Spin-1 Ising chain, with J₁, J₂, K₂, D and h

An infinite chain has spins S = 0 or ±1. The energy is the sum over i of w = J₁Sᵢ₋₁Sᵢ + J₂Sᵢ₋₂Sᵢ + K₂Sᵢ₋₂²Sᵢ² + DSᵢ² − hSᵢ. Bound the least energy per site, E₀, over all sequences, for (J₁, J₂, K₂, D, h) = (1, 4, 2, 2, 2), (3, 2, 2, 2, 4) and (3, 2, 1, 1, 5).

A sequence is a walk v → v′ on 9 states, the last two symbols, and w(x) is the cost of appending x. For any function u, u(v′) − u(v) telescopes, so E₀ ≥ min [w + u(v′) − u(v)] over all steps. Any cycle's mean cost is an upper bound, and the best u reaches the minimum mean cycle.

For (1, 4, 2, 2, 2), no step is cheaper than appending + to −−, so E₀ ≥ −1 − 4 + 2 + 2 − 2 = −3. Let fₖ(v) = min [w + fₖ₋₁(v′)], with f₀ = 0, be the least cost of k steps from v.

v | w(+) | w(0) | w(−) | f₁ | f₂ | f₃ | f₄ | f₅ | f₆
++ | 7 | 0 | 1 | 0 | 0 | −1 | −1 | −1 | −1
+0 | 6 | 0 | 2 | 0 | 0 | 0 | 0 | 0 | −1
+− | 5 | 0 | 3 | 0 | −2 | −2 | −2 | −2 | −2
0+ | 1 | 0 | 3 | 0 | 0 | 0 | 0 | 0 | 0
00 | 0 | 0 | 4 | 0 | 0 | 0 | 0 | 0 | 0
0− | −1 | 0 | 5 | −1 | −2 | −2 | −2 | −3 | −3
−+ | −1 | 0 | 9 | −1 | −1 | −1 | −2 | −2 | −2
−0 | −2 | 0 | 10 | −2 | −2 | −2 | −2 | −2 | −2
−− | −3 | 0 | 11 | −3 | −4 | −4 | −4 | −5 | −5

Cutting the walk into free pieces of k steps gives E₀ ≥ min fₖ/k = −3, −2, −4/3, −1, −1, −5/6. Karp's algorithm finds the cycle (++−0+0−), which gives E₀ ≤ −1/7, leaving gaps of 26%, 17%, 11%, 7.7%, 7.7%, 6.2%. Gaps are relative to the full range of the energy per site, from the minimum to the maximum mean cycle, 78/7. Take u = min [fₖ + (1/7)k] over k = 0 to 6. Then no excess Δ = w + u(v′) − u(v) + 1/7 is negative:

v | u | Δ(+) | Δ(0) | Δ(−)
++ | −4/7 | 50/7 | 4/7 | 0
+0 | −1/7 | 44/7 | 2/7 | 0
+− | −12/7 | 38/7 | 0 | 4/7
0+ | 0 | 4/7 | 0 | 10/7
00 | 0 | 1/7 | 1/7 | 13/7
0− | −16/7 | 0 | 4/7 | 22/7
−+ | −10/7 | 0 | 10/7 | 62/7
−0 | −13/7 | 0 | 2 | 68/7
−− | −30/7 | 0 | 18/7 | 78/7

Δ vanishes along 0− → −+ → ++ → +− → −0 → 0+ → +0 → 0−, which repeats (++−0+0−), so E₀ = (4K₂ + 5D − J₁ − 4J₂ − h)/7 = −1/7. No other cycle ties. A cheapest fault, …(++−0+0−) ++−0+00+0− (++−0+0−)…, pays 2/7 on +0 → 00 and 1/7 on 00 → 0+, or 3/7 in all. Now vary h ≥ 0 alone. As E₀ is concave, certificates at the crossings and limits (not shown) prove the whole table.

a ground state | E₀ | range
(0) | 0 | 0 ≤ h ≤ 1
(++−0+0−) | (1 − h)/7 | 1 ≤ h ≤ 11/4
(+00) | (2 − h)/3 | 11/4 ≤ h ≤ 7/2
(++00) | (5 − 2h)/4 | 7/2 ≤ h ≤ 29/2
(++0) | (11 − 2h)/3 | 29/2 ≤ h ≤ 16
(+) | 9 − h | h ≥ 16

For (3, 2, 2, 2, 4), no step is cheaper than appending + to 0−, so E₀ ≥ −3 + 2 − 4 = −5.

v | w(+) | w(0) | w(−) | f₁ | f₂ | f₃ | f₄
++ | 5 | 0 | 3 | 0 | 0 | −2 | −2
+0 | 2 | 0 | 6 | 0 | −2 | −2 | −2
+− | −1 | 0 | 9 | −1 | −2 | −2 | −3
0+ | 1 | 0 | 3 | 0 | 0 | −2 | −2
00 | −2 | 0 | 6 | −2 | −2 | −2 | −4
0− | −5 | 0 | 9 | −5 | −5 | −5 | −7
−+ | 1 | 0 | 7 | 0 | 0 | −2 | −2
−0 | −2 | 0 | 10 | −2 | −2 | −2 | −4
−− | −5 | 0 | 13 | −5 | −5 | −5 | −7

So E₀ ≥ min fₖ/k = −5, −5/2, −5/3, −7/4. Karp's algorithm finds the cycle (+00), which gives E₀ ≤ −2/3, leaving gaps of 32%, 13%, 7.3%, 7.9%. Gaps are relative to the full range, 41/3. Take u = min [fₖ + (2/3)k] over k = 0 to 4. Then no excess Δ = w + u(v′) − u(v) + 2/3 is negative:

v | u | Δ(+) | Δ(0) | Δ(−)
++ | 0 | 17/3 | 0 | 3
+0 | −2/3 | 10/3 | 0 | 3
+− | −2/3 | 1/3 | 0 | 6
0+ | 0 | 5/3 | 0 | 3
00 | −4/3 | 0 | 2/3 | 11/3
0− | −13/3 | 0 | 11/3 | 29/3
−+ | 0 | 5/3 | 0 | 7
−0 | −4/3 | 0 | 2/3 | 23/3
−− | −13/3 | 0 | 11/3 | 41/3

Δ vanishes along 00 → 0+ → +0 → 00, which repeats (+00), so E₀ = (D − h)/3 = −2/3. No other cycle ties. A cheapest fault, …(+00) 0 (+00)…, pays 2/3 on 00 → 00. Now vary h ≥ 0 alone.

a ground state | E₀ | range
(0) | 0 | 0 ≤ h ≤ 2
(+00) | (2 − h)/3 | 2 ≤ h ≤ 13/2
(++00) | (7 − 2h)/4 | 13/2 ≤ h ≤ 23/2
(++0) | (11 − 2h)/3 | 23/2 ≤ h ≤ 16
(+) | 9 − h | h ≥ 16

For (3, 2, 1, 1, 5), no step is cheaper than appending + to −−, so E₀ ≥ −3 − 2 + 1 + 1 − 5 = −8.

v | w(+) | w(0) | w(−) | f₁ | f₂ | f₃ | f₄
++ | 2 | 0 | 2 | 0 | −2 | −4 | −5
+0 | −1 | 0 | 5 | −1 | −4 | −5 | −5
+− | −4 | 0 | 8 | −4 | −6 | −6 | −8
0+ | −1 | 0 | 3 | −1 | −1 | −4 | −5
00 | −4 | 0 | 6 | −4 | −5 | −5 | −8
0− | −7 | 0 | 9 | −7 | −9 | −9 | −11
−+ | −2 | 0 | 6 | −2 | −2 | −4 | −6
−0 | −5 | 0 | 9 | −5 | −6 | −6 | −9
−− | −8 | 0 | 12 | −8 | −10 | −10 | −12

So E₀ ≥ min fₖ/k = −8, −5, −10/3, −3. Karp's algorithm finds the cycle (++−), which gives E₀ ≤ −4/3, leaving gaps of 50%, 28%, 15%, 13%. Gaps are relative to the full range, 40/3. Take u = min [fₖ + (4/3)k] over k = 0 to 4. Then no excess Δ = w + u(v′) − u(v) + 4/3 is negative:

v | u | Δ(+) | Δ(0) | Δ(−)
++ | 0 | 10/3 | 0 | 0
+0 | −4/3 | 5/3 | 0 | 4/3
+− | −10/3 | 0 | 1 | 16/3
0+ | 0 | 1/3 | 0 | 1
00 | −8/3 | 0 | 4/3 | 11/3
0− | −19/3 | 0 | 4 | 28/3
−+ | −2/3 | 0 | 2/3 | 14/3
−0 | −11/3 | 0 | 7/3 | 23/3
−− | −22/3 | 0 | 5 | 40/3

Δ vanishes along +− → −+ → ++ → +−, which repeats (++−), so E₀ = (3K₂ + 3D − J₁ − J₂ − h)/3 = −4/3. The only other such cycle, (+00), shares no state with it, so there is no residual entropy. Now vary J₂ alone.

a ground state | E₀ | range
(+−) | J₂ − 1 | J₂ ≤ −1
(+0) | (J₂ − 3)/2 | −1 ≤ J₂ ≤ 1/3
(+00) | −4/3 | 1/3 ≤ J₂ ≤ 2
(++−) | (−2 − J₂)/3 | 2 ≤ J₂ ≤ 17/5
(++−0+0−) | (1 − 4J₂)/7 | 17/5 ≤ J₂ ≤ 13/3
(++−−) | 2 − J₂ | J₂ ≥ 13/3